Delsarte–Yudin bounds for 9 particles on the sphere S³ with the soft-core repulsion 1/(1 + r³)

N = 9 classical particles lie on the unit sphere in ℝ⁴, and r is the chord between two. The energy E sums 1/(1 + r³) over all 36 pairs, and E₀ is its minimum. Particles may coincide.

Bounds, including those on the energy's second difference in N, are rounded outwards (lower ones down, upper ones up). Gaps and the slack on the trial come from the printed bounds.

Write 1/(1 + r³) as f(t), with t = x·y = 1 − r²/2. The zonal polynomials of S³ are P₁ = t, P₂ = (4t² − 1)/3, P₃ = 2t³ − t, P₄ = (16t⁴ − 12t² + 1)/5, P₅ = (16t⁵ − 16t³ + 3t)/3, … By the addition theorem, each structure factor S_k = 1 + (2/9) Σ_pairs P_k(t) is a sum of squares. For h = Σ c_k P_k,
E = 40.5 c₀ − 4.5 h(1) + Σ_pairs (f − h) + 4.5 Σ_(k≥1) c_k S_k,
so E₀ ≥ 40.5 c₀ − 4.5 h(1) if h ≤ f and c₁, c₂, … ≥ 0. Numerically f = 0.336 + 0.387 P₁ + 0.236 P₂ + 0.0917 P₃ + 0.0123 P₄ − 0.0156 P₅ − 0.0182 P₆ − 0.0129 P₇ + … The negative P₅ term rules out h = f.

Linear programs find h, and interval arithmetic proves h ≤ f. The dual optimum (uncertified) gives a particle w partners at each contact point t, and its first negative S_k shows the least degree worth trying next.
degree | t (w) with w ≥ 0.01 | f(t) | lower bound | next S_k ≤ −0.002 (k ≤ 20) | seconds
1 | −0.125 (8) | 0.229 | 8.228 | S₂ = −1.5 | 0.05
2 | −1 (1.2), 0.036 (6.8) | 0.111, 0.272 | 8.889 | S₃ = −0.48 | 0.07
3 | −0.826 (1.8), 0.076 (6.2) | 0.125, 0.285 | 8.9697 | S₆ = −0.16 | 0.05
6 | −1 (0.15), −0.802 (1.7), 0.077 (6.2) | 0.111, 0.128, 0.285 | 8.9707 | – | 0.07

The best of 300 descents has, numerically, 2 kinds of site (5 + 4). Its pairs lie at t = −1 (×2), −0.809 (×5), 0 (×24), 0.309 (×5), where f = 0.1111, 0.1269, 0.2612, 0.3810 (at the unrounded t). Its S_k start 0, 0.037, 0, 2.5, 0.93, 0.52, 0.69. Its verified energy gives 8.9707 ≤ E₀ ≤ 9.0306. Random positions average 12.083, so the correlation energy (the amount that the upper bound saves) is 3.052. Relative to the correlation energy, the gap is 26% at degree 1, 4.6% at 2, 2.0% at 3 and 2.0% at 6.

A short certificate is exactly
h = 0.31754 + 0.3361 P₁ + 0.1697 P₂ + 0.0413 P₃,
with h ≤ f proved on 13 subintervals. It has h(1) = 0.86464 against f(1) = 1, so E₀ ≥ 8.9694. Its slack on the trial is 0.0612. From unrounded values, S₂ supplies 46.3% of that. The table shares out the rest, assigning the trial's pairs to the nearest local minimum of f − h.
t | P₁, P₂, P₃ | f | h | pairs | share of slack
−0.826 | −0.826, 0.576, −0.301 | 0.12533 | 0.12529 | 7 | 4.5%
0.076 | 0.076, −0.326, −0.075 | 0.28472 | 0.28472 | 29 | 49.2%
1 | 1, 1, 1 | 1.00000 | 0.86464 | 0 | 0%

The same h gives E₀ ≥ 0.15877N² − 0.43232N for every N.
N | lower | upper
7 | 4.753 | 4.886
8 | 6.7027 | 6.7134
9 | 8.9694 | 9.0306
10 | 11.5538 | 11.6090
11 | 14.4556 | 14.5547
With the best bounds for 9, this puts E₀(10) − 2E₀(9) + E₀(8) between 0.19 and 0.39.